Kerr modes with frequency doubling on an infinite chain with third-neighbour bonds

The a are boson annihilation operators, with no limit on the numbers n = a†a. H is the sum of h over all shifts of the site numbers. Enclose the ground-state energy per site, e₀, for
  (a) h = 2a₁†a₁ + 3a₁†²a₁² − (2a₂†²a₁ + 3a₄†²a₁ + h.c.)
  (b) h = 6a₁†a₁ + 2a₁†²a₁² − (3a₂†²a₁ + 4a₄†²a₁ + h.c.)
  (c) h = 6a₁†a₁ + 2a₁†²a₁² − (3a₂†²a₁ + 3a₄†²a₁ + h.c.)
  (d) h = −2a₁†a₁ + a₁†²a₁² − (a₂†²a₁ + 2a₄†²a₁ + h.c.)

Bounds are rounded outwards (lower ones down, upper ones up). Percentages come from the rounded numbers as printed.

(a) With |A|² = A†A, put each term that changes the n's into a square:
  (2/3)|3a₁ − a₂²|² = 6a₁†a₁ + (2/3)a₂†²a₂² − (2a₂†²a₁ + h.c.)
  (3/2)|2a₁ − a₄²|² = 6a₁†a₁ + (3/2)a₄†²a₄² − (3a₄†²a₁ + h.c.)
Since a†²a² = n(n − 1), what is left, up to shifts, is a function of each whole number n:
  (5/6)n₁(n₁ − 1) − 10n₁ ≥ −35, at n₁ = 6
The squares are nonnegative, so adding all this gives e₀ ≥ −35.

For an upper bound, take coherent states with α = (2.4) in every cell, which replace each a and a† by its α. Then ⟨h⟩ = 2·5.76 + 3·33.1776 − 4·13.824 − 6·13.824 = −27.1872.

Hence −35 ≤ e₀ ≤ −27.1872, a gap of 29% of the trial energy's depth below the vacuum (at 0).

(b) Take
  (3/4)|4a₁ − a₂²|² = 12a₁†a₁ + (3/4)a₂†²a₂² − (3a₂†²a₁ + h.c.)
  (2/3)|6a₁ − a₄²|² = 24a₁†a₁ + (2/3)a₄†²a₄² − (4a₄†²a₁ + h.c.)
What is left, up to shifts, is
  (7/12)n₁(n₁ − 1) − 30n₁ ≥ −2405/6, at n₁ = 26
So e₀ ≥ −2405/6 ≥ −400.8334.

For an upper bound, take coherent states with α = (5) in every cell. Then ⟨h⟩ = 6·25 + 2·625 − 6·125 − 8·125 = −350.

Hence −400.8334 ≤ e₀ ≤ −350, a gap of 15% of the trial energy's depth below the vacuum (at 0).

(c) Take
  (3/4)|4a₁ − a₂²|² = 12a₁†a₁ + (3/4)a₂†²a₂² − (3a₂†²a₁ + h.c.)
  (3/4)|4a₁ − a₄²|² = 12a₁†a₁ + (3/4)a₄†²a₄² − (3a₄†²a₁ + h.c.)
What is left, up to shifts, is
  (1/2)n₁(n₁ − 1) − 18n₁ ≥ −171, at n₁ = 18
So e₀ ≥ −171.

For an upper bound, take coherent states with α = (4) in every cell. Then ⟨h⟩ = 6·16 + 2·256 − 6·64 − 6·64 = −160.

Hence −171 ≤ e₀ ≤ −160, a gap of 6.9% of the trial energy's depth below the vacuum (at 0).

(d) Take
  (1/6)|6a₁ − a₂²|² = 6a₁†a₁ + (1/6)a₂†²a₂² − (a₂†²a₁ + h.c.)
  (1/2)|4a₁ − a₄²|² = 8a₁†a₁ + (1/2)a₄†²a₄² − (2a₄†²a₁ + h.c.)
What is left, up to shifts, is
  (1/3)n₁(n₁ − 1) − 16n₁ ≥ −200, at n₁ = 24
So e₀ ≥ −200.

For an upper bound, take coherent states with α = (4.5) in every cell. Then ⟨h⟩ = −2·20.25 + 410.0625 − 2·91.125 − 4·91.125 = −177.1875.

Hence −200 ≤ e₀ ≤ −177.1875, a gap of 13% of the trial energy's depth below the vacuum (at 0).